Testing the correlations of five spins 1/2

Let Cᵢⱼ = 4⟨Sᵢ·Sⱼ⟩, with ħ = 1. Does any state have these values?
  (a) C₁₂ = −0.7, C₁₃ = −1.4, C₁₄ = 0.5, C₁₅ = 0.3, C₂₃ = 0.5, C₂₄ = −0.5, C₂₅ = −0.3, C₃₄ = −1.1, C₃₅ = −0.5, C₄₅ = −0.4
  (b) C₁₂ = −0.4, C₁₃ = −0.4, C₁₄ = −0.7, C₁₅ = −0.6, C₂₃ = 0.2, C₂₄ = −1.2, C₂₅ = −1.9, C₃₄ = −1.8, C₃₅ = −1.3, C₄₅ = 0.2
  (c) C₁₂ = −0.1, C₁₃ = −0.4, C₁₄ = −0.1, C₁₅ = 0, C₂₃ = −0.5, C₂₄ = −2.2, C₂₅ = 0.2, C₃₄ = −0.3, C₃₅ = −2.5, C₄₅ = −0.2

(a) Each lies in a pair's range, [−3, 1]. The total spin S of a group fixes Σ Sᵢ·Sⱼ over its pairs at [S(S+1) − Σ s(s+1)]/2, and two groups with largest spins a ≥ b have a scalar product of at least −b(a + 1). So sums of C have floors, which the tables test on each group of sites.

For three sites, the sum over all pairs is at least 4·(3/4 − 3·(3/4))/2, at S = 1/2. The sum from each site in turn to the rest, such as C₁₂ + C₁₃, is at least 4·(−1/2)·2.
sites | all pairs ≥ −3 | each site with the rest ≥ −4
1 2 3 | −1.6 | −2.1, −0.2, −0.9
1 2 4 | −0.7 | −0.2, −1.2, 0
1 2 5 | −0.7 | −0.4, −1, 0
1 3 4 | −2 | −0.9, −2.5, −0.6
1 3 5 | −1.6 | −1.1, −1.9, −0.2
1 4 5 | 0.4 | 0.8, 0.1, −0.1
2 3 4 | −1.1 | 0, −0.6, −1.6
2 3 5 | −0.3 | 0.2, 0, −0.8
2 4 5 | −1.2 | −0.8, −0.9, −0.7
3 4 5 | −2 | −1.6, −1.5, −0.9

For four sites, the sum over all pairs is at least 4·(0 − 4·(3/4))/2, at S = 0. The sum from each site in turn to the rest, such as C₁₂ + C₁₃ + C₁₄, is at least 4·(−1/2)·(5/2). The three ways of splitting them into two pairs give sums such as C₁₃ + C₁₄ + C₂₃ + C₂₄, of at least 4·(−1)·2.
sites | all pairs ≥ −6 | each site with the rest ≥ −5 | two against two ≥ −8
1 2 3 4 | −2.7 | −1.6, −0.7, −2, −1.1 | −0.9, −0.8, −3.7
1 2 3 5 | −2.1 | −1.8, −0.5, −1.4, −0.5 | −0.9, −0.4, −2.9
1 2 4 5 | −1.1 | 0.1, −1.5, −0.4, −0.4 | 0, −1.3, −0.9
1 3 4 5 | −2.6 | −0.6, −3, −1, −0.6 | −0.8, −2.6, −1.8
2 3 4 5 | −2.3 | −0.3, −1.1, −2, −1.2 | −2.4, −1.3, −0.9

For five sites, the sum over all pairs is at least 4·(3/4 − 5·(3/4))/2, at S = 1/2. The sum from each site in turn to the rest, such as C₁₂ + C₁₃ + C₁₄ + C₁₅, is at least 4·(−1/2)·3.
sites | all pairs ≥ −6 | each site with the rest ≥ −6
1 2 3 4 5 | −3.6 | −1.3, −1, −2.5, −1.5, −0.9

All pass, which alone proves nothing. They belong to the mixture of 50% ↑₁↓₂↓₃↑₄↑₅, 30% (1,3)(4,5)↑₂ and 20% (3,4)↓₁↑₂↑₅, where (i,j) is a singlet and an arrow a fully polarized spin.

(b) Each lies in a pair's range, [−3, 1].

sites | all pairs ≥ −3 | each site with the rest ≥ −4
1 2 3 | −0.6 | −0.8, −0.2, −0.2
1 2 4 | −2.3 | −1.1, −1.6, −1.9
1 2 5 | −2.9 | −1, −2.3, −2.5
1 3 4 | −2.9 | −1.1, −2.2, −2.5
1 3 5 | −2.3 | −1, −1.7, −1.9
1 4 5 | −1.1 | −1.3, −0.5, −0.4
2 3 4 | −2.8 | −1, −1.6, −3
2 3 5 | −3 | −1.7, −1.1, −3.2
2 4 5 | −2.9 | −3.1, −1, −1.7
3 4 5 | −2.9 | −3.1, −1.6, −1.1

sites | all pairs ≥ −6 | each site with the rest ≥ −5 | two against two ≥ −8
1 2 3 4 | −4.3 | −1.5, −1.4, −2, −3.7 | −2.1, −2.7, −3.8
1 2 3 5 | −4.4 | −1.4, −2.1, −1.5, −3.8 | −2.7, −2.1, −4
1 2 4 5 | −4.6 | −1.7, −3.5, −1.7, −2.3 | −4.4, −2, −2.8
1 3 4 5 | −4.6 | −1.7, −3.5, −2.3, −1.7 | −4.4, −2.6, −2.2
2 3 4 5 | −5.8 | −2.9, −2.9, −2.8, −3 | −6.2, −3.3, −2.1

sites | all pairs ≥ −6 | each site with the rest ≥ −6
1 2 3 4 5 | −7.9 | −2.1, −3.3, −3.3, −3.5, −3.6

So no state has them: C₁₂ + C₁₃ + C₁₄ + C₁₅ + C₂₃ + C₂₄ + C₂₅ + C₃₄ + C₃₅ + C₄₅ = −0.4 − 0.4 − 0.7 − 0.6 + 0.2 − 1.2 − 1.9 − 1.8 − 1.3 + 0.2 = −7.9 is 32% beyond its floor.

(c) Each lies in a pair's range, [−3, 1].

sites | all pairs ≥ −3 | each site with the rest ≥ −4
1 2 3 | −1 | −0.5, −0.6, −0.9
1 2 4 | −2.4 | −0.2, −2.3, −2.3
1 2 5 | 0.1 | −0.1, 0.1, 0.2
1 3 4 | −0.8 | −0.5, −0.7, −0.4
1 3 5 | −2.9 | −0.4, −2.9, −2.5
1 4 5 | −0.3 | −0.1, −0.3, −0.2
2 3 4 | −3 | −2.7, −0.8, −2.5
2 3 5 | −2.8 | −0.3, −3, −2.3
2 4 5 | −2.2 | −2, −2.4, 0
3 4 5 | −3 | −2.8, −0.5, −2.7

sites | all pairs ≥ −6 | each site with the rest ≥ −5 | two against two ≥ −8
1 2 3 4 | −3.6 | −0.6, −2.8, −1.2, −2.6 | −3.2, −1, −3
1 2 3 5 | −3.3 | −0.5, −0.4, −3.4, −2.3 | −0.7, −3.1, −2.8
1 2 4 5 | −2.4 | −0.2, −2.1, −2.5, 0 | −2.1, −2.5, −0.2
1 3 4 5 | −3.5 | −0.5, −3.2, −0.6, −2.7 | −2.9, −0.9, −3.2
2 3 4 5 | −5.5 | −2.5, −3.3, −2.7, −2.5 | −4.8, −0.8, −5.4

sites | all pairs ≥ −6 | each site with the rest ≥ −6
1 2 3 4 5 | −6.1 | −0.6, −2.6, −3.7, −2.8, −2.5

So no state has them: C₁₂ + C₁₃ + C₁₄ + C₁₅ + C₂₃ + C₂₄ + C₂₅ + C₃₄ + C₃₅ + C₄₅ = −0.1 − 0.4 − 0.1 − 0.5 − 2.2 + 0.2 − 0.3 − 2.5 − 0.2 = −6.1 is 1.7% beyond its floor.